The vertical singlet–triplet gap of thiophenol, by partitioning

Thiophenol, C₆H₆S, has the SMILES Sc1ccccc1, whose order numbers its heavy atoms. It is held planar, with these (y, z) in Å: S1 (−0.11, 2.84), C2 (−0.06, 1.10), C3 (−1.28, 0.41), C4 (−1.31, −0.98), C5 (−0.13, −1.71), C6 (1.09, −1.03), C7 (1.12, 0.36), H on S1 (1.21, 3.04). The other hydrogens lie on the outer bisectors, with C–H = 1.09 Å. Ĥ is the Coulomb Hamiltonian of 8 π electrons (50 more are frozen) in 7 orbitals: π₁² π₂² π₃² π₄² of Hartree–Fock (RHF) in cc-pVDZ, and the 3 virtual π combinations closest to the STO-3G space. Its rounded integrals define a finite-basis problem, not the continuum one. Energies are in mEh, with totals counted from E(RHF) = −628.248 Eh. The Fock levels are π₁ −523 (24% on C2), π₂ −417 (52% on S1), π₃ −344 (27% on C7), π₄ −303 (35% on S1), π₅ 233, π₆ 237 (33% on C4) and π₇ 461. Percentages are uncertified weights of orbitals on atoms and, below, of vectors in excitations i → a of the RHF determinant (only the largest are listed). The active orbitals are then relaxed to minimize the mean energy of the two states below (CASSCF), and keep their names.

Bound G = E(triplet) − E(singlet) between the lowest states of each spin in these orbitals (labels in Cs), from growing sets of perturbatively selected configurations. Bounds are rounded outwards. Widths are taken from the printed bounds; other table entries, intermediate steps and diagnostics use unrounded values.

As an exception, the bounds on G come from the printed bounds on the two energies. The Ritz bound U is rounded up.

Each set starts from the heaviest configuration in its spin's lowest state, as found by an untimed diagonalization. The kept configurations give a Ritz bound U, with residual r. Replacing Ĥ's block among the others by anything smaller gives a lower bound, as a small Schur complement. Two choices are a flat floor q, and a scaled diagonal U + κ(D − U), with D each configuration's mean energy. The best q and κ are found from that whole block, and proved by Cholesky factorizations. For small r, the scaled bound is usually about U − e₂/κ, where e₂ = Σr²/(D − U) is the second-order correction.

The singlet (490 ¹A′ states) starts from RHF's occupations. Its largest second-order terms are 12.0 (π₃ π₄ → π₅ π₆), 7.75 (π₃² → π₆²) and 5.56 (π₃² → π₅²). With a residual norm of 218.74 and q = 110, the flat bound is 56.04 − √(53.96² + 218.74²) ≈ −169.3.
kept | ms | U | ‖r‖ | q | flat bound | e₂ | κ | scaled bound | state that limits κ
1 | 59 | 2.1 | 219 | 110 | −169.3 | 64.6 | 0.23 | −145.6 | 22% π₃ → π₅
5 | 57 | −18.9 | 184 | 111 | −151.6 | 38.0 | 0.26 | −120.6 | 21% π₃ → π₅
16 | 56 | −38.7 | 155 | 116 | −151.4 | 24.4 | 0.29 | −114.6 | 21% π₃ → π₅
44 | 59 | −61.0 | 94.1 | 139 | −111.9 | 7.08 | 0.37 | −82.3 | 20% π₃ → π₅
108 | 74 | −67.7 | 55.0 | 250 | −80.7 | 1.85 | 0.57 | −71.5 | 27% π₃ → π₅
221 | 120 | −69.70 | 26.2 | 352 | −71.78 | 0.405 | 0.64 | −70.40 | 23% π₂ → π₆
With 108 kept, the scaled bound is 1.3 under the uncertified −70.180, and the flat one 11. Plain U − e₂ is no bound: with 1 kept it gives −62.5, above that −70.180.

The triplet (588 ³A′ states) starts from π₄ → π₅. Left outside is a state that is 57% π₃ → π₆, too low for a useful κ. With a residual norm of 217.68 and q = 91, the flat bound is 143.51 − √(52.51² + 217.68²) ≈ −80.5.
kept | ms | U | ‖r‖ | q | flat bound | e₂ | κ | scaled bound | state that limits κ
1 | 47 | 196.1 | 218 | 91 | −80.5 | – | – | – | 57% π₃ → π₆
5 | 89 | 161.0 | 235 | 195 | −60.9 | 90.0 | 0.10 | −46.4 | 26% π₁ → π₆
16 | 85 | 117.9 | 185 | 221 | −29.9 | 38.1 | 0.23 | 5.1 | 20% π₃ → π₇
56 | 80 | 96.7 | 148 | 228 | −17.6 | 21.9 | 0.28 | 23.3 | 26% π₁ → π₆
126 | 98 | 79.1 | 101 | 360 | 37.5 | 8.30 | 0.45 | 58.8 | 11% π₃² → π₅ π₆
267 | 200 | 70.3 | 41.8 | 411 | 64.0 | 1.08 | 0.62 | 68.4 | 18% π₃² → π₅ π₆
With 126 kept, the scaled bound is 10 under the uncertified 69.020, and the flat one 32. Plain U − e₂ is no bound: with 5 kept it gives 71.0, above that 69.020. Ignoring the signs outside the kept 126, as Gershgorin's discs do, would cut κ from 0.45 to −0.72.

Row by row, with the better lower bound, G lies in [−82.6, 341.7], [−27.5, 281.6], [43.8, 232.5], [84.3, 179.0], [126.5, 150.6] and [138.10, 140.70]. The last is [3.757, 3.829] eV, with a width of 1.9% of the uncertified |G| = 139.2 mEh. In this space the singlet is lower, as row 3 is the first to show.

Varying S1–C2 (moving its two sides rigidly), with new orbitals and about 45% kept:
S1–C2 | singlet | energy | triplet | energy | G
1.50 Å | ¹A′, 88% RHF's occupations | [−11.79, −11.20] | ³A′, 57% π₄ → π₆ | [119.9, 121.5] | [131.10, 133.29]
1.74 Å | ¹A′, 88% RHF's occupations | [−70.40, −69.70] | ³A′, 36% π₄ → π₅ | [68.4, 70.3] | [138.10, 140.70]
1.90 Å | ¹A′, 88% RHF's occupations | [−66.51, −66.02] | ³A′, 41% π₄ → π₅ | [74.3, 75.6] | [140.32, 142.11]
2.10 Å | ¹A′, 88% RHF's occupations | [−43.30, −43.04] | ³A′, 38% π₄ → π₅ | [98.90, 99.47] | [141.94, 142.77]